Extended Bose–Hubbard model on the kagome lattice at fixed chemical potential: moment bootstrap

Each site of the infinite kagome lattice (corner-sharing triangles) holds any number of bosons, n = b†b. A site has 4 neighbours.
H = −Σ_⟨ij⟩ (b_i†b_j + h.c.) + Σ_⟨ij⟩ n_i n_j + 4 Σ n_i(n_i − 1) − 9 Σ n_i.
Bound e, the lowest energy per site over all particle numbers.

Bounds and proved ranges are rounded outwards (lower ends down, upper ends up). Gaps come from the rounded bounds.

For a first lower bound, dropping (b_i − b_j)†(b_i − b_j) ≥ 0 and n_i n_j ≥ 0 from every bond leaves 4n(n − 1) − 13n on each site. For n = 0, 1, 2, … this convex function starts 0, −13, −18, −15, −4, so e ≥ −18.

Trial states give the upper bounds −9.000 from a mean-field product with ⟨n⟩ = 1.29 and |⟨b⟩| = 1.02; −9.139 from a product of clusters of 3 sites.

The bootstrap works with the moments of a large periodic lattice's ground state, which stays a ground state when averaged over the space group, complex conjugation and the global phase. Let 1 be a neighbour of site 0, and average over the choices. Then
e = −9⟨n⟩ + 4⟨b†²b²⟩ − 4⟨b₀†b₁⟩ + 2⟨n₀n₁⟩.
Minimizing this under constraints that the ground state obeys gives a lower bound. For any operators O, the matrix ⟨O†O′⟩ is positive (positivity), and ⟨[H, O]⟩ = 0 (stationarity). As no O can lower the energy, the matrix G(O, O′) = ½⟨O†[H, O′] + O′†[H, O]⟩ is positive too (stability). For example,
G(b, b) = 9⟨n⟩ − 8⟨b†²b²⟩ + 4⟨b₀†b₁⟩ − 4⟨n₀n₁⟩
G(b†, b†) = −9 + 11⟨n⟩ + 8⟨b†²b²⟩ − 4⟨b₀†b₁⟩ + 4⟨n₀n₁⟩
G(n, n) = 4⟨b₀†b₁⟩
G(b², b²) = 10⟨b†²b²⟩ − 16⟨b†³b³⟩ + 8⟨b₀†²b₀b₁⟩ − 8⟨b₀†²b₁†b₀²b₁⟩
G(b†b², b†b²) = ⟨b†²b²⟩ − 15⟨b†³b³⟩ − 8⟨b†⁴b⁴⟩ + 8⟨b₀†²b₀b₁⟩ − 4⟨b₀†²b₁†b₀²b₁⟩ + 4⟨b₀†³b₀²b₁⟩ − 4⟨b₀†³b₁†b₀³b₁⟩
G(b†², b†²) = −20 + 72⟨n⟩ + 86⟨b†²b²⟩ + 16⟨b†³b³⟩ − 16⟨b₀†b₁⟩ + 32⟨n₀n₁⟩ − 8⟨b₀†²b₀b₁⟩ + 8⟨b₀†²b₁†b₀²b₁⟩
G(b, b†b²) = ⟨b†²b²⟩ − 8⟨b†³b³⟩ + 4⟨b₀†²b₀b₁⟩ − 4⟨b₀†²b₁†b₀²b₁⟩

The first rung is positivity for the operators 1, b₀², b₀³, and b, b† and n on site 0 and its 4 neighbours. Later rungs add stationarity and stability, which grow with the moments in use, and these groups of operators with their adjoints (not counting any that the first rung has):
hops (8 operators): b_i†b_j, n_j on bonds at site 0
far (44 operators): b within three steps
two-step (28 operators): b_i†b_k for two-step paths that contain site 0, other than the hops
cubics (42 operators): b_i, n_i b_i, n_i b_j, b_i†b_j² on the hops' bonds
pairs (17 operators): b_i², b_i b_j there
quartics (25 operators): b_i†²b_i², b_i†²b_i b_j, n_i n_j there
integers: ⟨O†(n₀ − m)(n₀ − m − 1)O′⟩ is positive, for m = 0…3 and O of degree 2 or less
Each dual certificate is checked in interval arithmetic. Its residual is controlled by a priori bounds ⟨b†ᵏbᵏ⟩ ≤ 2.7, 4.3, 5.4, 5.0, … for k = 1, 2, …, which follow from G(bᵏ, bᵏ) ≥ 0.

Each row keeps the earlier constraints. Where there was a choice, the first column shows the gap that each candidate would leave, and the best was taken. Gaps to −9.139 are relative to the size of the best trial state's hopping energy, which is 4.20.
gap if added | added | moments | largest matrix | e ≥ | gap | seconds (other candidates excluded)
– | first rung | 9 | 6 | −12.042 | 69% | 0.03
– | stationarity and stability | 26 | 6 | −12.042 | 69% | 0.03
hops 19%, far 69%, two-step 29%, cubics 24%, pairs 69%, quartics 54%, integers 52% | hops | 73 | 14 | −9.934 | 19% | 0.06
far 19%, two-step 15%, cubics 14%, pairs 15%, quartics 13%, integers 19% | quartics | 183 | 39 | −9.678 | 13% | 0.2
far 13%, two-step 9.9%, cubics 12%, pairs 13%, integers 13% | two-step | 331 | 67 | −9.556 | 9.9% | 0.4
far 9.9%, cubics 9.0%, pairs 9.8%, integers 9.8% | cubics | 608 | 67 | −9.519 | 9.0% | 1
far 7.7%, pairs 9.0%, integers 9.0% | far | 1353 | 67 | −9.462 | 7.7% | 8
pairs 7.7%, integers 7.7% | integers | 1363 | 67 | −9.462 | 7.7% | 8
– | pairs | 1365 | 67 | −9.461 | 7.7% | 7
The last rung has 91 stationarity equations. Its gap is 11% without stability, 9.9% without hops, 9.6% without cubics, 9.1% without quartics, 9.0% without far, 9.0% without two-step and still 7.7% without any one of stationarity, integers or pairs.

Some optimal moments of the first and last rungs follow. They are uncertified, and quantities at an optimum use their unrounded values. Extremizing a moment on the last rung, with the energy held below the best trial state's, proves a range for it. A dash marks a first-rung moment that isn't in e, or a range that wasn't calculated.
moment | first rung | last rung | proved range
⟨n⟩ | 1.42 | 1.31 | 1.17 to 1.41
⟨b†²b²⟩ | 0.59 | 0.86 | 0.57 to 1.08
⟨b₀†b₁⟩ | 1.42 | 1.08 | 0.84 to 1.18
⟨n₀n₁⟩ | 2.007 | 1.611 | –
⟨b†³b³⟩ | – | 0.232 | –
At the last optimum, G(b, b†b²)² ≤ G(b, b) G(b†b², b†b²) reads 0.665² ≤ 2.82 × 2.06. The density is strictly between 1 and 2, which excludes a Mott insulator of integer filling. In all, −9.461 ≤ e ≤ −9.139. Fitted to the last rung's moments, the operator A ≈ b₀ + 0.95n₀b₀ − 0.5 Σ_j b_j + 0.05n₀ Σ_j b_j − 0.042 Σ_j n_j b_j has ⟨A†A⟩ = 0.0076 before rounding, against 1.3 for its first term alone, so its square is a nearly tight constraint.

With stationarity, stability, hops, quartics and two-step added, at other chemical potentials:
coefficient of Σ n | e ≥ | trial state's e | ⟨n⟩
−5 | −5.03 | −4.64 | 0.73 to 1.10
−7 | −7.12 | −6.72 | 0.91 to 1.27
−11 | −12.35 | −11.90 | 1.26 to 1.62
−13 | −15.49 | −15.00 | 1.44 to 1.79